The anatomy of a DQG certificate for the trimethine cyanine cation (C₃H₇N₂⁺) with its H1–N1–C1–C2 dihedral at 70°, (10e, 9o)

The model geometry is planar C2v, with these bond lengths in Å: C1–N1, C3–N2 1.31; C1–C2, C2–C3 1.38; N1–H1, N2–H6 1.01; N1–H2, N2–H7 1.01; C1–H3, C3–H5 1.08; C2–H4 1.08. Angles: C3–C2–C1 122°, N1–C1–C2 124°, H3–C1–C2 119°, H1–N1–C1 121°, H2–N1–C1 122°. Dihedrals: C3–C2–C1–N1 180°, H1–N1–C1–C2 0°. From there the two halves turn rigidly about C1–N1, until the dihedral H1–N1–C1–C2 is 70°. H is the Coulomb Hamiltonian of 10 electrons in the 9 natural orbitals of a singlet CASSCF/6-31G solution, with 14 inner orbitals kept full. This finite model is defined by its integrals in double precision, and its lower bounds say nothing about the continuum.

Orbitals (main atomic weights):
1: on N1; N1 2p 84%
2: σ(C1–N1); N1 2p 37%, C1 2p 27%, C1 2s 9%
3: σ(C2–C3); C3 2p 31%, C2 2p 31%, C3 2s 11%
4: π(C2–C3, C3–N2); N2 2p 45%, C3 2p 37%
5: π(C1–C2); C2 2p 40%, N2 2p 30%
6: π*(C–N, C–C); C1 2p 49%, C3 2p 21%
7: π*(C–C, C–N); C3 2p 40%, C2 2p 36%
8: σ*(C1–N1, C2–C3); C2 2p 19%, C3 2p 18%, C3 2s 15%
9: σ*(C1–N1, C2–C3); C1 2p 23%, N1 2p 18%, C1 2s 15%

The determinant Φ with occupations |222220000⟩ lies at −226.2329 hartree. E is H's lowest singlet eigenvalue, in millihartree (mEh) from there, and −E will be called the correlation energy. Which spin and symmetry blocks of the D, Q and G conditions carry the lower bound, and which squares hold its slack?

Energy bounds are rounded outwards (lower ones down, upper ones up). The gaps and percentages that follow come from the printed numbers, except the channels' shares in Φ and Ψ, which are rounded to add up to 100%.

⟨H⟩ is linear in the one- and two-electron density matrices (the moments), so its minimum under conditions that every state obeys is a lower bound, here certified in interval arithmetic. The minimizing moments are called the optimum. With annihilators a, occupations n = a†a and their total N, ⟨B†B⟩ ≥ 0 for any linear combination B of monomials aa (D), a†a† (Q) or a†a (G). The moments are spin-invariant, and obey the sum rules ⟨X(N − 10)⟩ = ⟨XS_z⟩ = 0 for X = 1 or a†a. So the 10 electrons form 15 singlet and 30 triplet pairs, and the 8 holes 10 and 18. The singlet operators are P(p,q) = (a_p↑a_q↓ + a_q↑a_p↓)/√2, P(p,p) = a_p↑a_p↓ and C(p,q) = (a†_p↑a_q↑ + a†_p↓a_q↓)/√2, and the triplets are represented by R(p,q) = a_p↑a_q↑ and M(p,q) = a†_p↑a_q↓. Each condition thus splits into a singlet and a triplet channel, which are matrices with a row for each operator.

Full CI (5,292 singlet functions) gives a state Ψ with the leading weights |222220000⟩ 0.927, |222202000⟩ 0.023, |222111100⟩ 0.011, |222200200⟩ 0.0040, |222020200⟩ 0.0039, |222021100⟩ 0.0036 and occupations 1.993, 1.986, 1.984, 1.962, 1.926, 0.079, 0.040, 0.016, 0.014. Ψ proves E ≤ −88.30 and is numerically exact, so a lower bound's gap to that is its own slack. DQG gives E ≥ −102.53 in 3.6 s, a gap of 14.23 mEh, or 16% of the correlation energy.

The multipliers found write H − L = Σ w B†B, with L the bound and w ≥ 0 in mEh, up to the sum rules and the spin average. So in Φ the squares add up to −L = 102.53 mEh. These are the largest, with the leading terms of each normalized B (all such details are uncertified).
block | terms of B that annihilate Φ | its other terms | w | ⟨B†B⟩ in Φ | product
G singlet | 0.56 C(3,9) − 0.53 C(2,8) − 0.44 C(3,8) + … | 0.11 C(5,5) − 0.08 C(3,3) − 0.06 C(4,4) − 0.06 C(7,4) + 0.05 C(9,3) + … | 1239 | 0.016 | 19.8
G singlet | 0.62 C(2,9) − 0.52 C(3,8) + 0.24 C(5,6) + … | −0.12 C(2,2) + 0.12 C(3,3) + 0.07 C(7,5) + 0.06 C(9,2) + 0.05 C(6,5) + … | 993 | 0.017 | 16.9
D singlet | 0.65 P(7,7) + 0.53 P(6,6) − 0.39 P(6,7) + … | 0.13 P(5,5) + 0.11 P(4,4) + 0.04 P(3,3) + 0.03 P(4,5) + … | 256 | 0.032 | 8.19
Q singlet | 0.51 P†(4,5) + 0.48 P†(4,4) + 0.40 P†(4,6) + … | −0.09 P†(6,7) + 0.07 P†(6,6) + 0.05 P†(7,7) | 554 | 0.015 | 8.31
That is 52% of the sum.

In Ψ they add up to the gap, and the bound would be exact if every B annihilated Ψ. These are the largest there.
block | terms of B that annihilate Φ | its other terms | w | ⟨B†B⟩ in Ψ | product
G singlet | 0.39 C(8,9) + 0.34 C(2,9) + 0.34 C(9,8) + … | 0.28 C(2,2) − 0.18 C(3,3) − 0.18 C(4,4) + 0.18 C(1,1) − 0.10 C(5,5) + … | 1977 | 0.00075 | 1.48
G singlet | 0.62 C(2,9) − 0.52 C(3,8) + 0.24 C(5,6) + … | −0.12 C(2,2) + 0.12 C(3,3) + 0.07 C(7,5) + 0.06 C(9,2) + 0.05 C(6,5) + … | 993 | 0.00092 | 0.914
G singlet | 0.56 C(3,9) − 0.53 C(2,8) − 0.44 C(3,8) + … | 0.11 C(5,5) − 0.08 C(3,3) − 0.06 C(4,4) − 0.06 C(7,4) + 0.05 C(9,3) + … | 1239 | 0.00053 | 0.657
G singlet | 0.41 C(5,7) + 0.34 C(8,8) + 0.28 C(9,9) + … | 0.32 C(3,3) − 0.24 C(4,4) + 0.22 C(2,2) − 0.18 C(5,5) − 0.13 C(1,1) + … | 339 | 0.0015 | 0.509
That is 25% of the sum.

Each channel's share of those two sums, over all its squares before rounding, and the bound without it:
channel | rows | in Φ | in Ψ | E ≥ without it | factor on the gap
D singlet | 45 | 14% | 9% | −105.79 | ×1.23
D triplet | 36 | < 1% | 4% | −102.86 | ×1.02
Q singlet | 45 | 17% | 10% | −112.1 | ×1.67
Q triplet | 36 | < 1% | 7% | −104.14 | ×1.11
G singlet | 81 | 52% | 51% | −648 | ×39.3
G triplet | 81 | 17% | 19% | −113.3 | ×1.76

Without the G singlet, the optimum violates G, for example on orbitals 2 [σ(C1–N1)], 3 [σ(C2–C3)] and 8, 9 [σ*(C1–N1, C2–C3)]. Take B₁ = a†₃↑a₂↑ and B₂ = a†₈↓a₉↓.
rounded mean of | Ψ | optimum
B₁†B₁ = n₂↑(1−n₃↑) = n₂↑ − n₂↑n₃↑ | 0.008 | 0.051
B₂†B₂ = (1−n₈↓)n₉↓ = n₉↓ − n₈↓n₉↓ | 0.007 | 0.002
B₁†B₂ = a†₂↑a₃↑a†₈↓a₉↓ = a†₂↑a†₈↓a₉↓a₃↑ | 0.002 | 0.150
In the last column the cross term's size exceeds the Cauchy–Schwarz limit √(0.051×0.002) = 0.010. For B = B₁ − B₂, ⟨B†B⟩ = 0.051 + 0.002 − 2×0.150 = −0.247, against 0.011 in Ψ.

Without the G triplet, the optimum violates G, for example on orbitals 6 [π*(C–N, C–C)] and 7 [π*(C–C, C–N)]. Take B₁ = a†₇↑a₆↓ and B₂ = a†₆↑a₇↓.
rounded mean of | Ψ | optimum
B₁†B₁ = n₆↓(1−n₇↑) = n₆↓ − n₆↓n₇↑ | 0.031 | 0.024
B₂†B₂ = (1−n₆↑)n₇↓ = n₇↓ − n₆↑n₇↓ | 0.012 | 0.002
B₁†B₂ = a†₆↓a₇↑a†₆↑a₇↓ = −a†₆↑a†₆↓a₇↓a₇↑ | −0.014 | −0.014
In the last column the cross term's size exceeds the Cauchy–Schwarz limit √(0.024×0.002) = 0.007. For B = B₁ + 2B₂, ⟨B†B⟩ = 0.024 + 4×0.002 − 4×0.014 = −0.024, against 0.023 in Ψ.

Without the Q singlet, the optimum violates Q, for example on orbital 1 [on N1]. For B = a†₁↑a†₁↓, B†B = (1−n₁↑)(1−n₁↓) = 1 − n₁↑ − n₁↓ + n₁↑n₁↓ has the mean 0.001 in Ψ, but −0.008 in that optimum.

Without the D singlet, the optimum violates D, for example on orbitals 5 [π(C1–C2)], 6 [π*(C–N, C–C)] and 7 [π*(C–C, C–N)]. Take B₁ = a₅↓a₅↑, B₂ = a₆↓a₆↑ and B₃ = a₇↓a₇↑.
rounded mean of | Ψ | optimum
B₁†B₁ = n₅↑n₅↓ | 0.955 | 0.948
B₂†B₂ = n₆↑n₆↓ | 0.029 | 0.038
B₃†B₃ = n₇↑n₇↓ | 0.009 | 0.014
B₁†B₂ = a†₅↑a†₅↓a₆↓a₆↑ | −0.150 | −0.177
B₁†B₃ = a†₅↑a†₅↓a₇↓a₇↑ | −0.063 | −0.095
B₂†B₃ = a†₆↑a†₆↓a₇↓a₇↑ | 0.014 | −0.003
For B = B₁ + 3B₂ + 3B₃, the last column gives ⟨B†B⟩ = 0.948 + 9×0.038 + 9×0.014 − 6×0.177 − 6×0.095 − 18×0.003 = −0.270, against 0.271 in Ψ.

Without the Q triplet, the optimum violates Q, for example on orbitals 4 [π(C2–C3, C3–N2)], 5 [π(C1–C2)], 6 [π*(C–N, C–C)] and 7 [π*(C–C, C–N)]. Take B₁ = a†₅↑a†₆↑ and B₂ = a†₄↑a†₇↑.
rounded mean of | Ψ | optimum
B₁†B₁ = (1−n₅↑)(1−n₆↑) = 1 − n₅↑ − n₆↑ + n₅↑n₆↑ | 0.0097 | 0.0079
B₂†B₂ = (1−n₄↑)(1−n₇↑) = 1 − n₄↑ − n₇↑ + n₄↑n₇↑ | 0.0092 | 0.0059
B₁†B₂ = a₆↑a₅↑a†₄↑a†₇↑ = a†₄↑a†₇↑a₆↑a₅↑ | 0.0067 | 0.0078
In the last column the cross term's size exceeds the Cauchy–Schwarz limit √(0.0079×0.0059) = 0.0068. For B = B₁ − B₂, ⟨B†B⟩ = 0.0079 + 0.0059 − 2×0.0078 = −0.0018, against 0.0055 in Ψ.